Temple–Kato bounds from the top down for a sextic potential in three dimensions

A particle in three dimensions has H = −∇² + V with V = r⁶/20 (ħ²/2m = 1). E₀ < E₁ < … are its levels among radial states. Starting from a crude lower bound on E₂, enclose E₁ and then E₀.

Bounds are rounded outwards (lower ones down, upper ones up), and energy variances are rounded up. Gaps and percentages come from the rounded numbers as printed.

Here ∇²ψ = ψ″ + 2ψ′/r, with weight r².

The harmonic potential V₀ = 9r²/4 has levels eₙ = (3/2)(4n + 3). Since
  V − V₀ + 47/8 = r⁶/20 − 9r²/4 + 47/8 = (r² − 4)²(r²/20 + 13/40) + (3/40)(r² − 3)² ≥ 0
min–max gives E₂ ≥ 33/2 − 47/8 = 85/8.

Write η for a state's mean energy and σ² for its variance. For χ = (r² − 1)φ with φ = e^(−3r²/4), (H − 7)χ = (r⁸/20 − r⁶/20 − 9r⁴/4 + 23r²/4 − 7/2)φ. Averaging over the normalized φ², ⟨rⁿ⁺²⟩/⟨rⁿ⟩ = (n + 3)/3, so ⟨r²⟩ = 1, ⟨r⁴⟩ = 5/3, ⟨r⁶⟩ = 35/9, ⟨r⁸⟩ = 35/3, ⟨r¹⁰⟩ = 385/9, ⟨r¹²⟩ = 5005/27, ⟨r¹⁴⟩ = 25025/27 and ⟨r¹⁶⟩ = 425425/81. Then
  ‖χ‖² = ⟨r⁴ − 2r² + 1⟩ = 5/3 − 2 + 1 = 2/3
  (χ, (H − 7)χ) = ⟨r¹⁰/20 − r⁸/10 − 11r⁶/5 + 8r⁴ − 37r²/4 + 7/2⟩ = 77/36 − 7/6 − 77/9 + 40/3 − 37/4 + 7/2 = 0
  ‖(H − 7)χ‖² = ⟨r¹⁶/400 − r¹⁴/200 − 89r¹²/400 + 4r¹⁰/5 + 331r⁸/80 − 1021r⁶/40 + 781r⁴/16 − 161r²/4 + 49/4⟩ = 17017/1296 − 1001/216 − 89089/2160 + 308/9 + 2317/48 − 7147/72 + 3905/48 − 161/4 + 49/4 = 1553/405
so η₁ = 7 and σ₁² = (1553/405)/(2/3) = 1553/270. As (H − E₁)(H − 85/8) ≥ 0, E₁ ≥ 7 − (1553/270)/(85/8 − 7) = 21193/3915 > 5.413.

Now E₁ ≥ 16/3 serves in Temple's inequality for the lowest level. For ψ = (1 + r²/2)φ with φ = e^(−3r²/4), (H − 2)ψ = (r⁸/40 + r⁶/20 − 9r⁴/8 + 2r² − 1/2)φ. With the same moments,
  ‖ψ‖² = ⟨r⁴/4 + r² + 1⟩ = 5/12 + 1 + 1 = 29/12
  (ψ, (H − 2)ψ) = ⟨r¹⁰/80 + r⁸/20 − 41r⁶/80 − r⁴/8 + 7r²/4 − 1/2⟩ = 77/144 + 7/12 − 287/144 − 5/24 + 7/4 − 1/2 = 1/6
  ‖(H − 2)ψ‖² = ⟨r¹⁶/1600 + r¹⁴/400 − 43r¹²/800 − r¹⁰/80 + 461r⁸/320 − 91r⁶/20 + 41r⁴/8 − 2r² + 1/4⟩ = 17017/5184 + 1001/432 − 43043/4320 − 77/144 + 3227/192 − 637/36 + 205/24 − 2 + 1/4 = 3259/3240
so η = 2 + (1/6)/(29/12) = 60/29 and σ² = (3259/3240)/(29/12) − (2/29)² < 0.412. Thus E₀ ≥ 60/29 − 0.412/(16/3 − 60/29) > 1.942.

Since E₀ ≤ 60/29, also (H − 60/29)(H − E₁) ≥ 0, and χ gives Kato's E₁ ≤ 7 + (1553/270)/(7 − 60/29) < 8.167.

So 1.942 ≤ E₀ ≤ 2.069, a gap of 6.2% of the zero-point energy. Numerically (uncertified) E₀ ≈ 2.0516. On the same scale the lower bound misses it by 5.3%, and the upper by 0.85%. The interval 5.413 ≤ E₁ ≤ 8.167, around the numerical 7.0624, is 55% of the numerical spacing. Note that η₁ ≈ 7.0000 lies below E₁, so it is no upper bound.